Two-sided bounds on the three lowest P° levels of charges −3, −1, +6 with masses 1, 2, ∞

Particles 1, 2 and 3 have charges −3, −1, +6 and masses 1, 2, ∞, and move in continuous space. With ħ = 1,
H = p₁²/2 + p₂²/4 − 18/r₁ − 6/r₂ + 3/r₁₂,
where r₁ and r₂ are measured from particle 3.
The P° sector has L = 1 and odd parity. Its continuum starts at E∞ = −162, the 1s energy of the pair (1, 3). Enclose its lowest levels E₁ ≤ E₂ ≤ E₃, relative to the binding energies Bₖ = E∞ − Eₖ.

Bounds and the final ranges are rounded outwards (lower ends down, upper ends up). Gaps, shortfalls and percentages in the text come from the printed numbers, unless stated otherwise.

Dropping the repulsion. Removing the positive term 3/r₁₂ lowers every level and leaves the hydrogenic energies −162/n₁² − 36/n₂², of which those with both particles above 1s lie in the continuum. So E₁ ≥ −171.000 (1s2p), E₂ ≥ −166.000 (1s3p), E₃ ≥ −164.250 (1s4p) and E₄ ≥ −163.440 (1s5p). Particle 1's orbital is named first. The radial functions begin 1s ∝ exp(−18r₁), 2p ∝ r₂ exp(−6r₂), 3p ∝ r₂(1 − 2r₂) exp(−4r₂), 4p ∝ r₂(1 − 3r₂ + 1.8r₂²) exp(−3r₂) and 5p ∝ r₂(1 − 3.6r₂ + 3.456r₂² − 0.9216r₂³) exp(−2.4r₂).

Bazley's projection. Part of the repulsion can be put back: summed over the lowest j of these states, Cauchy–Schwarz gives 1/r₁₂ ≥ Σ |m⟩(D⁻¹)ₘₙ⟨n| with Dₘₙ = ⟨m|r₁₂|n⟩. For 1s2p, 1s3p, 1s4p and 1s5p,
D ≈ [0.426, −0.145, −0.0604, −0.0364; −0.145, 1.05, −0.312, −0.128; −0.0604, −0.312, 1.92, −0.531; −0.0364, −0.128, −0.531, 3.04],
3D⁻¹ ≈ [7.55, 1.22, 0.499, 0.229; 1.22, 3.25, 0.639, 0.263; 0.499, 0.639, 1.78, 0.343; 0.229, 0.263, 0.343, 1.06],
whose diagonal keeps 85%, 82%, 79% and 74% of their mean repulsions 8.91, 3.97, 2.24 and 1.43. Adding such a matrix, unrounded, to the j energies and diagonalizing gives the bounds below, for some of the j tried. States left out keep their energies, and are named in brackets where they set a bound.
j | up to | E₁ ≥ | E₂ ≥ | E₃ ≥ | E₄ ≥
1 | 1s2p | −166.000 (1s3p) | −164.250 (1s4p) | −163.956 | −163.440 (1s5p)
2 | 1s3p | −164.370 | −164.250 (1s4p) | −163.440 (1s5p) | −163.000 (1s6p)
3 | 1s4p | −164.370 | −163.440 (1s5p) | −163.030 | −163.000 (1s6p)
4 | 1s5p | −164.369 | −163.037 | −163.000 (1s6p) | −162.735 (1s7p)
5 | 1s6p | −164.369 | −163.037 | −162.735 (1s7p) | −162.578
6 | 1s7p | −164.369 | −163.037 | −162.579 | −162.563 (1s8p)
7 | 1s8p | −164.369 | −163.037 | −162.579 | −162.445 (1s9p)
8 | 1s9p | −164.369 | −163.037 | −162.579 | −162.368
14 | 1s15p | −164.368 | −163.037 | −162.579 | −162.368

Temple and Lehmann. Take the bound on E₄ as ρ = −162.368. No level lies between E₃ and ρ, so (H − E₃)(H + 162.368) ≥ 0. Any ψ with ⟨H⟩ < −162.368 and variance σ² then gives E₃ ≥ ⟨H⟩ − σ²/(−162.368 − ⟨H⟩). Temple's bound uses the third Rayleigh–Ritz function, and Lehmann's the function that maximizes the right-hand side, among
ψ = [w₂P(Ω) + w₁P(Ω − 2)] exp(−18r₁ − 1.2r₂) + [w₂P(Ω − 1) + w₁P(Ω − 2)] exp(−21r₁ − 21r₂),
where wⱼ = xⱼ + iyⱼ, and each P(n) is any polynomial of degree n in r₁, r₂, r₁₂ (absent for n < 0). For φ = w₂ exp(−18r₁ − 1.2r₂), with θᵢ the angle at particle i,
Hφ/φ ≈ −162.36 − 4.8/r₂ + 3/r₁₂,
[H, r₁₂]φ/φ ≈ −2/r₁₂ + 18 cos θ₁ + 0.6 cos θ₂ + 0.5w₁/(w₂r₁₂),
so a factor 1 + 2r₁₂ cancels φ's pole at r₁₂ = 0. The table gives the Ritz upper bound, that function's variance, the two lower bounds, and the gap from Lehmann to Ritz.
Ω | terms | Ritz | σ² | Temple | Lehmann | gap/B₃ | seconds
1 | 5 | −82.52 | 14600 | – | – | – | 0.01
2 | 16 | −162.5229 | 0.0922 | −163.12 | −162.66 | 0.24 | 0.03
3 | 38 | −162.5564 | 0.106 | −163.12 | −162.590 | 0.060 | 0.08
4 | 75 | −162.5632 | 0.0424 | −162.79 | −162.579 | 0.028 | 0.2
5 | 131 | −162.5639 | 0.0114 | −162.623 | −162.5730 | 0.016 | 0.7
6 | 210 | −162.5639 | 0.00300 | −162.580 | −162.5684 | 0.0080 | 2
Up to Ω = 1 the Ritz value exceeds −162.368, so no lower bound is given. Interval arithmetic certifies −162.5684 ≤ E₃ ≤ −162.5639, and the upper bound gives the scale B₃ ≈ 0.5639.

A certificate of 10 terms:
ψ = (1 − 6.4r₂ − 0.032r₁₂ + 6.5r₂² + 0.032r₂r₁₂ − 1.5r₂³ − 0.0067r₂²r₁₂) w₂ exp(−18r₁ − 1.2r₂) + (−1.5 − 230r₂² − 150r₁r₂) w₂ exp(−21r₁ − 21r₂)
has ⟨H⟩ ≈ −162.4607 and σ² ≈ 0.0123. Subtracting 0.0123/0.0927 gives E₃ ≥ −162.594, which is 0.053 B₃ short of the upper bound. Refitting without each term in turn, with unrounded coefficients, multiplies the shortfall by 1.0, 1.3, 1.0, 2.2, 1.0, 4.0, 1.0, 1.0, 1.1, 1.1. With so few terms the bound is still weaker than Bazley's −162.579.

Where the slack in E₃ is. By quadrature, each range of the larger distance holds these shares of the Ritz function's probability and variance:
max(r₁, r₂) | probability at Ω = 4 | σ² at Ω = 2 | σ² at Ω = 4
below 0.03 | < 0.1% | 5.7% | 13.3%
0.03 to 0.3 | 0.5% | 70.0% | 60.8%
0.3 to 4 | 51.3% | 22.5% | 23.6%
4 to 10 | 48.2% | 1.8% | 2.2%
above 10 | < 0.1% | < 0.1% | 0.1%

Level 2. The lower bound on E₃, rounded down, now serves as ρ = −162.569, with
ψ = [w₂P(Ω) + w₁P(Ω − 2)] exp(−18r₁ − 1.5r₂) + [w₂P(Ω − 1) + w₁P(Ω − 2)] exp(−21r₁ − 21r₂). Its first term has Hφ/φ ≈ −162.56 − 4.5/r₂ + 3/r₁₂.
Ω | terms | Ritz | σ² | Temple | Lehmann | gap/B₂ | seconds
1 | 5 | −162.91 | 0.195 | −163.49 | −163.20 | 0.29 | 0.01
2 | 16 | −162.985 | 0.3057 | −163.72 | −163.046 | 0.061 | 0.04
3 | 38 | −163.001 | 0.178 | −163.42 | −163.020 | 0.019 | 0.08
4 | 75 | −163.003 | 0.0564 | −163.14 | −163.014 | 0.011 | 0.2
5 | 131 | −163.0034 | 0.0147 | −163.038 | −163.0101 | 0.0067 | 0.7
6 | 210 | −163.0034 | 0.00338 | −163.0112 | −163.0061 | 0.0027 | 2
At Ω = 2, by the unrounded values, Lehmann gives up about 0.23 in ⟨H⟩ to cut σ² from 0.3057 to 0.0544. So −163.0061 ≤ E₂ ≤ −163.0034, and the upper bound gives the scale B₂ ≈ 1.003.

A certificate of 9 terms:
ψ = (r₂ + 0.012r₁₂ − 0.16r₂² − 0.11r₁r₂ + 0.11r₁r₁₂ − 0.0039r₁₂² − 0.4r₂³ + 0.072r₁r₂² − 0.072r₁r₂r₁₂) w₂ exp(−18r₁ − 1.5r₂)
has ⟨H⟩ ≈ −162.7067 and σ² ≈ 0.043276. Subtracting 0.043276/0.1377 gives E₂ ≥ −163.021, which is 0.018 B₂ short of the upper bound. Refitted without each term in turn, the shortfall grows by factors of 2.1, 1.0, 1.0, 1.0, 1.0, 1.0, 2.7, 1.1, 1.1.

Lehmann's bound on E₂ at Ω = 4, with other proved values of ρ, each rounded down, and its shortfall from the upper bound −163.0034:
level that ρ bounds, and how | ρ | E₂ ≥ | shortfall/B₂
E₃, Bazley, j = 4 | −163 | −164.3 | 1.3
E₃, Bazley, j = 14 | −162.579 | −163.027 | 0.024
E₃, as above | −162.569 | −163.014 | 0.011

Level 1. The lower bound on E₂, rounded down, now serves as ρ = −163.01, with
ψ = [w₂P(Ω) + w₁P(Ω − 2)] exp(−18r₁ − 5.1r₂) + [w₂P(Ω − 1) + w₁P(Ω − 2)] exp(−21r₁ − 21r₂). Its first term has Hφ/φ ≈ −168.50 − 0.9/r₂ + 3/r₁₂.
Ω | terms | Ritz | σ² | Temple | Lehmann | gap/B₁ | seconds
0 | 1 | −163.194 | 15.9 | −250 | −250 | 38 | 0.01
1 | 5 | −164.109 | 4.66 | −168.4 | −166.0 | 0.84 | 0.01
2 | 16 | −164.240 | 1.25 | −165.3 | −164.50 | 0.12 | 0.03
3 | 38 | −164.258 | 0.217 | −164.44 | −164.298 | 0.018 | 0.08
4 | 75 | −164.2603 | 0.0288 | −164.284 | −164.2653 | 0.0022 | 0.2
5 | 131 | −164.26048 | 0.00297 | −164.2629 | −164.26105 | 2.5e-4 | 0.7
6 | 210 | −164.260497 | 2.96e-4 | −164.26074 | −164.260564 | 3.0e-5 | 2
At Ω = 2, by the unrounded values, Lehmann gives up about 0.010 in ⟨H⟩ to cut σ² from 1.25 to 0.327. So −164.260564 ≤ E₁ ≤ −164.260497, and the upper bound gives the scale B₁ ≈ 2.260.

A certificate of 8 terms:
ψ = (1 + 3.2r₂ − 2.3r₁r₂ + 2.4r₁r₁₂ + 7.3r₂³ − 0.15r₁r₁₂²) w₂ exp(−18r₁ − 5.1r₂) + (46r₂r₁₂ + 21r₁r₁₂) w₂ exp(−21r₁ − 21r₂)
has ⟨H⟩ ≈ −164.239 and σ² ≈ 0.347. Subtracting 0.347/1.229 gives E₁ ≥ −164.53, which is 0.12 B₁ short of the upper bound. Refitted without each term in turn, the shortfall grows by factors of 3.4, 2.7, 1.8, 1.8, 4.0, 1.0, 1.6, 1.3. With so few terms the bound is still weaker than Bazley's −164.368.

What mattered for E₁. With the space at Ω = 4 restricted in one way at a time, the unrounded bounds lie this far from the unrounded Ritz value at Ω = 6, in units of B₁:
restriction | terms | Ritz above | Lehmann below
full space | 75 | 8.6e-5 | 0.0021
without exp(−21r₁ − 21r₂) | 45 | 2.8e-4 | 0.025
no r₁₂ in P | 37 | 0.0015 | 0.15
even powers of r₁₂ in P | 49 | 3.3e-4 | 0.092
P linear in r₁₂ | 59 | 1.2e-4 | 0.021
P quadratic in r₁₂ | 70 | 8.8e-5 | 0.0036
only the factor w₂ | 55 | 1.4e-4 | 0.0096
exact cusps for each factor and exponential | 46 | 2.6e-4 | 0.017

Bazley's slack. At j = 14, with an eigenvector of about 0.800 1s2p − 0.600 1s3p − 0.015 1s5p − 0.010 1s6p + …, the bound E₁ ≥ −164.368 falls short of the best upper bound by 0.048 B₁. By the unrounded bounds, adding the single state 2s2p recovers 1.1% of the shortfall, 2p2s 6.4%, 2s3p 0.014%, 2p3s 0.059%, 2p3d 6.3% and 3s2p 0.10%. These gains needn't add, and these states together recover 14%.

What follows. Far out, particle 2 feels −3/r and has reduced mass 2, so B = 9/ν² defines an effective quantum number ν. The last 3 columns show how far each lower bound falls short of the best upper one, divided by that level's scale.
k | Bₖ | ν | no repulsion | Bazley | Lehmann
1 | 2.260497 to 2.260564 | 1.9953 to 1.9954 | 3.0 | 0.048 | 3.0e-5
2 | 1.0034 to 1.0061 | 2.990 to 2.995 | 3.0 | 0.033 | 0.0027
3 | 0.5639 to 0.5684 | 3.97 to 4.00 | 3.0 | 0.027 | 0.0080